Rydberg blockade on a 7×2 array, at detuning Δ = 4

14 atoms sit on a square grid of spacing 1:
  1  2
  3  4
  5  6
  7  8
  9 10
 11 12
 13 14
A radius of 2.1 blockades 41 pairs. No such pair may be doubly excited. In units of half the Rabi frequency, H = −Σ σˣᵢ − Δk on the allowed configurations, where k counts excited atoms and Δ = 4. Bound the lowest energy E₀.

Bounds, including those on Hψ/ψ, ⟨k⟩ and the cliques' levels, are rounded outwards (lower ones down, upper ones up) unless marked ≈. Widths come from the printed bounds.

Keeping the blockade only inside the cliques {1,3,4,5}, {2,6}, {7,8,9,10}, {11,12,13,14} enlarges the space, which can only lower the energy. Each clique is then a superatom whose drive grows as √size, with lowest level −(4 + √(16 + 4×4))/2 > −4.829 and −(4 + √(16 + 4×2))/2 > −4.45, so E₀ ≥ −3×4.829 − 4.45 = −18.937.

Off-diagonal elements are ≤ 0, so E₀ ≥ min Hψ/ψ for any ψ > 0 (Barta). The N(k) configurations with k excitations leave at most F(k) atoms free to be excited. Take ψ = 1.35ᵏ. Then Hψ/ψ (last column) is lowest for an excited set that leaves the most free:
k | N | such a set | its free atoms | F | −k/1.35 − 4k − 1.35F ≥
0 | 1 | {} | {1…14} | 14 | −18.9
1 | 14 | {1} | {6…14} | 9 | −16.9
2 | 50 | {1,6} | {9,11,12,13,14} | 5 | −16.24
3 | 38 | {1,6,9} | {14} | 1 | −15.58
4 | 2 | {1,6,9,14} | {} | 0 | −18.97
So this ψ gives E₀ ≥ −18.97. From above, ψ = 18ᵏ weights the rows by N×324ᵏ, mostly k = 3 (5.5%) and k = 4 (94.4%). The unrounded weights give ⟨k⟩ ≥ 3.944, so E₀ ≤ −(4 + 2/18)⟨k⟩ ≤ −16.21.

Now let ψ be any function of k. Barta gives E₀ ≥ −17.22 if every ratio r(k) = ψ(k+1)/ψ(k) has F(k)r(k) ≤ 17.22 − 4k − k/r(k−1). Rounding each down:
  r(0) = 17.22/14 → 1.23
  r(1) = (17.22 − 4 − 1/1.23)/9 → 1.378
  r(2) = (17.22 − 8 − 2/1.378)/5 → 1.553
  r(3) = (17.22 − 12 − 3/1.553)/1 → 3.288
and finally 17.22 − 16 − 4/3.288 ≈ 0.0035 ≥ 0. This is a tridiagonal eigenproblem with squared off-diagonals (k+1)F(k) = 14, 18, 15, 4. Rayleigh's upper bound replaces F(k) by its mean (k+1)N(k+1)/N(k), giving 14, 2²×50/14 ≈ 14.3, 3²×38/50 ≈ 6.84, 4²×2/38 ≈ 0.842.

Or each excited atom brings its own factor:
atoms | neighbours | factor | true occupation ≈
1, 2, 13, 14 | 1: {2,3,4,5} | 1.9 | 0.47
3, 4, 11, 12 | 3: {1,2,4,5,6,7} | 0.49 | 0.0002
5, 6, 9, 10 | 5: {1,3,4,6,7,8,9} | 1.9 | 0.47
7, 8 | 7: {3,5,6,8,9,10,11} | 0.49 | 0.0002
Of the 105 configurations, none is worse than the first of these three:
  none excited, all free: −8×1.9 − 6×0.49 ≥ −18.140
  {3,8,11} excited, none free: −12 − 3/0.49 ≥ −18.123
  {2,5,10,13} excited, none free: −16 − 4/1.9 ≥ −18.106
So E₀ ≥ −18.140, against −18.97 with one factor.

Barta's and Rayleigh's bounds, each optimized separately, with parameters counted after symmetry and widths relative to the 0.9503 that driving provably gains below −16:
  ψ(k), from the two tridiagonal eigenvalues (4 parameters): [−17.2174, −16.2567], 101%
  a factor per excited atom (4 parameters): [−18.1103, −16.7337], 145%
  × a function of k (7 parameters): [−17.0566, −16.7399], 33%
  × a factor per free atom (11 parameters): [−16.9741, −16.9382], 3.8%
  × pair factors at distance 2 in the blockade graph (16 parameters): [−16.9689, −16.9384], 3.2%
  eigenvector (all 105 configurations): [−16.9504, −16.9503]

With 16 parameters, the ψ found by minimizing ⟨H⟩ has min Hψ/ψ ≈ −64.20, while Barta's best ψ has ⟨H⟩ ≈ −16.85.

Eigenvectors also give E₀ ≥ −16.0083 at Δ = 3.75 and −17.8988 at 4.25. By concavity in Δ, the ground state's ⟨k⟩ lies between 4(16.9503 − 16.0083) = 3.768 and 4(17.8988 − 16.9503) = 3.794. So a measurement finds one of the 2 maximum independent sets with probability ≥ ⟨k⟩ − 3 ≥ 0.768 (numerically 0.80).